Quantum free energy of a tilted double well at T = 1/4

With ħ and Boltzmann's constant 1, H = p²/2 + V on the whole line, and V = x⁴ − 4x² + (1/2)x. Bound F = −T ln Z, where Z = tr e^(−H/T).

Bounds are rounded outwards (lower ones down, upper ones up), and the gaps between them come from the printed numbers, unless stated otherwise.

Take a Gaussian state centred at −13/10 with variances 2/15 in x and 15/8 in p. By Wick, ⟨x⁴⟩ ≈ 4.2614 and ⟨x²⟩ ≈ 1.82333, so ⟨H⟩ ≈ 0.9375 + 4.2614 − 7.2933 − 0.6500 ≈ −2.7444. The variances' product is (n + ½)² = 1/4, and that Bose occupation n gives the entropy S = (n + 1)ln(n + 1) − n ln n = 0. Any state has ⟨H⟩ − TS ≥ F (Gibbs–Bogoliubov), so F ≤ −2.7444.

Oscillator states |n⟩ of frequency 37/10 about −13/10 have ⟨H⟩ ≈ 0.109569n² + 3.61903n − 2.74439, whose lowest values are −2.744, 0.984, 4.932, 9.099, 13.485. By Peierls's inequality their Boltzmann factors sum to at most Z, so all those with n ≤ 39 together give F ≤ −2.7443.

From below, V = (2/9)x² + (1/2)x − 361/81 + P with P = (x² − 19/9)² ≥ 0. Dropping P lowers every level, and leaves a harmonic well with floor −12281/2592 at −9/8 and ω² = 4/9. The floor plus T ln(2 sinh(ω/2T)), about −4.73804 + 0.31533, gives F ≥ −4.4228.

Golden–Thompson, tr e^(A+B) ≤ tr e^A e^B, puts F above its classical value: Z ≤ √(T/2π) ∫e^(−V/T). The first factor is 0.19947, and interval arithmetic puts the integral at most 4.7751×10⁷, so F ≥ −4.0174. Keeping ω²(x + 5/4)²/2 with the kinetic energy, for ω = 3/4, Mehler's kernel gives Z ≤ √(ω/(2π sinh(ω/T))) ∫exp((κ(x + 5/4)² − V)/T) with κ = ω²/2 − Tω tanh(ω/2T) ≈ 0.1115. The first factor is 0.10916, and with κ unrounded the integral is at most 5.257×10⁷, so F ≥ −3.8907.

Jensen's inequality for paths about their centroid (Feynman–Hibbs) smears V with variance 1/(12T) = 1/3 into x⁴ − 2x² + (1/2)x − 1. The same formula then bounds Z from below, with an integral of at least 10174, so F ≤ −1.9038. Binding paths to their centroid with frequency ω = 11/3 (Feynman–Kleinert) cuts the variance to v = (T/ω²)(u coth u − 1) ≈ 0.117768711, where u = ω/2T, and adds T ln(sinh u/u) − ω²v/2 ≈ 0.37027144. The potential is then about x⁴ − 3.293x² + 0.5x − 0.05919. Unrounded, it gives an integral of at least 297687, so F ≤ −2.7479.

Another split, picked for its gap in a larger basis, is V = x² + (1/2)x − 25/4 + P with P = (x² − 5/2)². Now keep P, and let Π project on the harmonic well's lowest states. The levels of ΠHΠ bound F from above. Replacing P by the smaller PΠ(ΠPΠ)⁻¹ΠP (Bazley–Fox) bounds it from below, and changes only finitely many harmonic levels, so the rest sum exactly. Gaps are relative to the estimated mean energy above V's minimum, Δ ≈ 1.94.
states | F ≥ | F ≤ | gap/Δ | time
2 | −3.358 | −1.940 | 73% | <0.01 s
4 | −2.992 | −2.439 | 29% | <0.01 s
6 | −2.847 | −2.705 | 7.3% | <0.01 s
8 | −2.803 | −2.749 | 2.8% | <0.01 s
12 | −2.7906 | −2.7817 | 0.46% | <0.01 s
16 | −2.78769 | −2.78672 | 0.050% | <0.01 s
24 | −2.787414 | −2.787391 | 0.0012% | <0.01 s
32 | −2.7874046 | −2.7874037 | 4.6×10⁻⁵% | <0.01 s
With 12 states the first levels lie in [−2.789, −2.780], [−1.56, −1.53], [0.22, 0.27], [1.60, 1.67], [3.52, 3.76]. With the first split, 12 states would leave an unrounded gap of 10% of Δ.

These are the bounds on F over a range of temperatures, with each simple method's parameters chosen anew.
T | harmonic: F ≥ | classical: F ≥ | Mehler: F ≥ | 32 states | Gaussian: F ≤ | Peierls: F ≤ | Hibbs: F ≤ | Kleinert: F ≤
1 | −5.058 | −3.590 | −3.558 | [−3.088, −3.087] | −2.767 | −2.768 | −3.022 | −3.068
1/2 | −4.552 | −3.702 | −3.638 | [−2.828, −2.827] | −2.744 | −2.743 | −2.533 | −2.793
1/4 | −4.423 | −4.018 | −3.891 | [−2.788, −2.787] | −2.744 | −2.744 | −1.903 | −2.747
1/8 | −4.406 | −4.279 | −4.098 | [−2.786, −2.785] | −2.744 | −2.744 | −1.205 | −2.744
1/16 | −4.405 | −4.454 | −4.232 | [−2.786, −2.785] | −2.744 | −2.744 | 0.224 | −2.744